The vorticity at which a superconducting disc nucleates in a uniform field

The linearized Ginzburg–Landau operator H = (−i∇ − A)² − 6r² acts on the continuum disc r < 1, with ∂ψ/∂r = 0 at r = 1. The field is B = 2, plus a line of 0.5 flux quanta at the centre, where ψ vanishes, so A_φ = 0.5/r + r. Which angular factor e^(imφ) has the lowest level E, and what is E?

Bounds are rounded outwards (lower ones down, upper ones up). Gaps come from the printed numbers.

The enclosed flux is Φ = 0.5 + r² quanta, and sector m has the potential (m − Φ)²/r² − 6r². Since 0.5 ≤ Φ ≤ 1.5, any m < 0 or m > 2 has a higher potential everywhere than the nearer of those two, and can't be lowest. Put x = r² and write the radial function as r^|m − 0.5| f(x). For f > 0 obeying the boundary conditions, a sector's lowest level lies within the range of Hf/f (Barta). When its numerator and denominator are expanded in x^j(1 − x)^(n − j), with n the larger degree, Hf/f is a weighted mean of the ratios of their coefficients. Numerical solutions suggest separating the sectors at −1.4.

m = 1: Hf = −4x f″ − 6f′ − (1 + 5x)f, with f′(1) = −(1/4)f(1).
  f = 7 + 4x − 3x², f′ = 4 − 6x,
  Hf/f = (−31 + 21x − 17x² + 15x³)/(7 + 4x − 3x²).
The ratios are −31/7 ≈ −4.43, −72/25 ≈ −2.88, −68/26 ≈ −2.62, −12/8 ≈ −1.50, all below −1.4.

m = 0: Hf = −4x f″ − 6f′ + (1 − 5x)f, with f′(1) = −(1/4)f(1).
  f = 4 + x − x², f′ = 1 − 2x,
  Hf/f = (−2 + x − 6x² + 5x³)/(4 + x − x²).
The ratios are −2/4 ≈ −0.50, −5/13 ≈ −0.38, −10/13 ≈ −0.77, −2/4 ≈ −0.50, all above −1.4.

m = 2: Hf = −4x f″ − 10f′ − (3 + 5x)f, with f′(1) = −(3/4)f(1).
  f = 7 − 3x, f′ = −3,
  Hf/f = (9 − 26x + 15x²)/(7 − 3x).
The ratios are 9/7 ≈ 1.29, −8/11 ≈ −0.73, −2/4 ≈ −0.50, all above −1.4.

So the ground state has m = 1. Polynomials fitted to flatten Hf/f about the numerical energies, checked exactly, for it and for m = 0, which lies about 2.00 higher:
degree | E ≥ | E ≤ | m = 0 level ≥ | ≤ | E's gap/splitting | seconds
3 | −2.592 | −2.509 | −0.592 | −0.509 | 0.042 | 0.01
4 | −2.55300 | −2.55252 | −0.55300 | −0.55252 | 2.4e-4 | 0.02
6 | −2.5527658 | −2.5527637 | −0.5527658 | −0.5527637 | 1.1e-6 | 0.02

The candidate sectors' lowest levels are about −0.553 (m = 0), −2.553 (m = 1) and −0.216 (m = 2).

The lowest sector as B is scaled, with the flux line fixed:
factor | m | lower | upper
0.3 | 1 | −2.3985 | −2.3984
0.55 | 1 | −2.5207 | −2.5206
0.85 | 1 | −2.5687 | −2.5686
1 | 1 | −2.5528 | −2.5527
1.1 | 1 | −2.5275 | −2.5274
So E is lower at factor 0.55 than at 0.3, although the field is stronger.